Bounds on ground-state correlations in the spinless model with two repulsions on the square lattice at n = 1/5

Spinless fermions move on an infinite two-dimensional lattice. The bond vectors, in the lattice basis, are of two types:
  α: (1,0), (0,1), with t = 1, V = 3
  β (farther pairs): (1,1), (1,−1), with t = 0, V = 1.5
Each site has eight bonds.

  H = Σ_bonds [−t T_ij + V n_i n_j],

with T_ij = c†_i c_j + h.c. and n_i = c†_i c_i. There are n = 1/5 fermions per site, and e is the ground-state energy per site. What can be proved about ⟨n(00) n(11)⟩ and ⟨T(00,01)⟩ and about other local means, in any ground state averaged over the translations and point symmetries of H? Sites are named by position, so 10 is the site at (1,0).

Bounds and proved ranges are rounded outwards (lower ends down, upper ends up), and a tiny safety margin can shift even round values. Percentages and ratios come from the printed numbers.

The state's expectation values (moments) have the given density, and obey four more kinds of constraint. Minimizing and maximizing a mean over all symmetric moments that do so is a semidefinite program, whose dual certifies the range.

Positivity: ⟨O†O⟩ ≥ 0 for every O on one bond, and for all linear combinations of the following. Operators are taken from windows: those of radius 0 to 3, counted in bonds, around the sites 00 01 10 11 hold 4, 16, 36 and 64 sites. The largest supplies c_i. That of radius 1 supplies n_i; c†_i c_j; c_i c_j; ñ_i c_j. Here a pair i, j is a bond; ñ_i = n_i − ½. Adjoints are included. Positivity is also imposed for all O on the sites 01 02 10 11 12 20 21. These involve 779 moments and give e ≥ −0.473.

Energy: a ground state lies below every trial state. Uncorrelated sites, filled at random, have energy 0.36. A Hartree–Fock state in a doubled cell (densities that differ by up to 0.11 on equivalent sites) gives e ≤ −0.367. Separate strips holding 17/20 of the bonds, in matrix-product states of bond dimension 120, give e ≤ −0.368. So the moments' energy is held below −0.368.

Stationarity: ⟨[H, O]⟩ = 0 for every number-conserving O. A search among O of low degree gave three independent equations with no new moments, raising the bound to −0.472.

Stability: the state is a ground state of H − μN for some chemical potential μ, so ⟨O†[H − μN, O]⟩ ≥ 0. This is imposed for linear combinations of one-site operators from the window of radius 1. Since μ is unknown, they have to conserve N. For Hermitian O it is the sum rule ⟨[O, [H, O]]⟩ ≥ 0:
  O = n(00) gives 4⟨T(00,01)⟩ ≥ 0.

The table has the proved ranges as constraints are added, and then as some are weakened again.
constraints | ⟨n(00) n(11)⟩ | ⟨T(00,01)⟩ | seconds
single bonds and energy | 0.0000 to 0.1441 | 0.183 to 0.401 | <0.1
positivity and energy | 0.0000 to 0.0478 | 0.186 to 0.293 | 10
+ stationarity | 0.0000 to 0.0455 | 0.187 to 0.293 | 11
+ stability | 0.0000 to 0.0455 | 0.187 to 0.293 | 11
no energy ceiling | 0.0000 to 0.2001 | −0.001 to 0.293 | 7
no energy ceiling and no stability | 0.0000 to 0.2001 | −0.293 to 0.293 | 8
For ⟨n(00) n(11)⟩, stationarity narrows the range by 4.8%. With no ceiling it is 4.4 times as wide. For ⟨T(00,01)⟩, stationarity narrows the range hardly at all. With no ceiling it is 2.8 times as wide, and there stability cuts 50% of the range.

With all constraints, the proved ranges are these, beside uncertified values.
mean | bonds apart | proved range | best trial state | mean field
⟨T(00,01)⟩ | 1 | 0.187 to 0.293 | 0.254 | 0.283
⟨T(00,11)⟩ | 1 | 0.028 to 0.223 | 0.152 | 0.189
⟨T(00,20)⟩ | 2 | −0.062 to 0.175 | 0.051 | 0.070
⟨T(00,21)⟩ | 2 | −0.079 to 0.089 | 0.014 | 0.025
⟨T(00,22)⟩ | 2 | −0.166 to 0.153 | −0.026 | −0.043
⟨n(00) n(11)⟩ | 1 | 0.0000 to 0.0455 | 0.0231 | 0.0279
⟨n(00) n(01)⟩ | 1 | 0.000 to 0.024 | 0.012 | 0.019
⟨n(00) n(20)⟩ | 2 | 0.000 to 0.126 | 0.046 | 0.042
⟨n(00) n(22)⟩ | 2 | 0.000 to 0.149 | 0.041 | 0.043
⟨n(00) n(21)⟩ | 2 | 0.006 to 0.093 | 0.044 | 0.040

The ranges exclude none of the mean-field values. The energy itself is known to 14% of the 0.728 gained over the uncorrelated sites: −0.472 ≤ e ≤ −0.368.